The second electron miniband of a nonpolar GaN/AlGaN superlattice with seven layers in 12.7 nm

At zero in-plane momentum, an electron's envelope u(z) has H = −(d/dz) p (d/dz) + V, with p = (38.1/m) meV nm² for a relative mass m. These model layers repeat without end:

layer | material | d (nm) | V (meV) | m
1 | Al0.25Ga0.75N | 0.5 | 400 | 0.23
2 | GaN | 3.5 | 0 | 0.2
3 | Al0.25Ga0.75N | 0.5 | 400 | 0.23
4 | GaN | 3 | 0 | 0.2
5 | Al0.1Ga0.9N | 1.2 | 160 | 0.21
6 | Al0.25Ga0.75N | 0.5 | 400 | 0.23
7 | GaN | 3.5 | 0 | 0.2

Enclose miniband 2 for all Bloch vectors, in meV.

All bounds are rounded outwards (lower ones down, upper ones up). Widths, gaps and percentages come from the printed bounds.

A free (Neumann) cut lets u jump, so it can only lower the levels. A hard (Dirichlet) one forces u = 0, and can only raise them. Neither leaves any dependence on the Bloch vector. Cutting all seven interfaces leaves boxes with levels V + p(jπ/d)², from j = 0 if free and j = 1 if hard. Here p ≈ 165.65, 190.5, 165.65, 190.5, 181.4, 165.65, 190.5 and pπ²/d² ≈ 6540, 153.5, 6540, 208.9, 1243, 6540, 153.5. Rounded outwards, the free levels start 0, 0, 0 and the hard ones 154, 154, 209.

Cutting through the middles of layers 1, 3 and 6 leaves three wells.

between layers | lowest free levels ≥ | lowest hard levels ≤
1 and 3 | 38.6, 203.6 | 114.9, 459.8
3 and 6 | 53.5 | 102.1, 386.7
6 and 1 | 38.6, 203.6 | 114.9, 459.8

Sorted, these put miniband 2 in [38.6, 114.9] and miniband 3 above 53.5, which doesn't separate them.

Each level is certified by a count. A layer's solution with end values u and w gives ⟨H − E⟩ = a(u² + w²) − 2buw, where q = √(|E − V|/p), a = pq cot qd and b = pq/sin qd (hyperbolic if E < V). Adding these forms gives an exact Schur complement, a cyclic matrix in which neighbouring interfaces couple by −b (the last by +b if u is antiperiodic). So the levels below E number Σ ⌊qd/π⌋, over layers with E > V, plus that matrix's negative pivots (Wittrick–Williams).

By Floquet theory the bottom of miniband 2 is the second antiperiodic level. At E = 62, with p and q unrounded in the later columns:

layer | E − V | q | qd | a | b
1 | −338 | 1.4284 | 0.714 | 385.81 | 304.73
2 | 62 | 0.5705 | 1.997 | −49.31 | 119.34
3 | −338 | 1.4284 | 0.714 | 385.81 | 304.73
4 | 62 | 0.5705 | 1.711 | −15.39 | 109.76
5 | −98 | 0.7350 | 0.882 | 188.50 | 133.23
6 | −338 | 1.4284 | 0.714 | 385.81 | 304.73
7 | 62 | 0.5705 | 1.997 | −49.31 | 119.34

From the interface before layer 1, the diagonal is 336.50, 336.50, 336.50, 370.42, 173.11, 574.31, 336.50 and the corner entry 119.34. These rounded entries have pivots 337, 60.5, 101, −547, 195, 483, 1.1, of the same signs as the exact ones, so the count is 0 + 1 = 1 and the bottom is above 62.

The top of miniband 2 is the second periodic level. At E = 77.5:

layer | E − V | q | qd | a | b
1 | −322.5 | 1.3953 | 0.698 | 383.39 | 305.88
2 | 77.5 | 0.6378 | 2.232 | −94.61 | 154.00
3 | −322.5 | 1.3953 | 0.698 | 383.39 | 305.88
4 | 77.5 | 0.6378 | 1.913 | −43.35 | 129.01
5 | −82.5 | 0.6743 | 0.809 | 182.83 | 135.87
6 | −322.5 | 1.3953 | 0.698 | 383.39 | 305.88
7 | 77.5 | 0.6378 | 2.232 | −94.61 | 154.00

From the interface before layer 1, the diagonal is 288.78, 288.78, 288.78, 340.04, 139.48, 566.22, 288.78 and the corner entry −154.00. These rounded entries have pivots 289, −35.2, 962, 243, 70.9, 306, −1.4, of the same signs as the exact ones, so the count is 0 + 2 = 2 and the top is below 77.5.

Bisecting on the same count gives the levels for each choice of cut:

cut at | bottom ≥ | top ≤ | excess over the last row's width | time
every interface | 0 | 154 | 901% | –
every barrier | 38.6 | 114.9 | 396% | 0.4 s
middle of layer 1 only | 51.7 | 86.5 | 126% | 0.1 s on average
middle of layer 2 only | 49.1 | 78.1 | 88% | –
middle of layer 3 only | 55.1 | 91.3 | 135% | –
middle of layer 4 only | 60.4 | 86.0 | 66% | –
middle of layer 5 only | 59.2 | 78.4 | 25% | –
middle of layer 6 only | 59.7 | 79.5 | 29% | –
middle of layer 7 only | 60.9 | 89.0 | 83% | –
no cut | 62.07 | 77.46 | – | 0.1 s

The free cut in layer 1 loses about 10 at the bottom. Adding γu² just after it and subtracting γu² just before it changes nothing in the uncut crystal, but makes the bound 60.34 at γ = −93, 62.07 at γ = −190 and 61.01 at γ = −370 meV nm. These γ are chosen from the uncut crystal's edge state, as about half, once and twice its p(du/dz)/u ≈ −187 there.

With no cut, the bottom is also at most 62.08 and the top at least 77.45, so the width lies in [15.37, 15.39]. Miniband 1 ends in [48.92, 48.93], so the gap below lies in [13.14, 13.16]. Miniband 3 starts in [92.03, 92.04], so the gap above lies in [14.57, 14.59].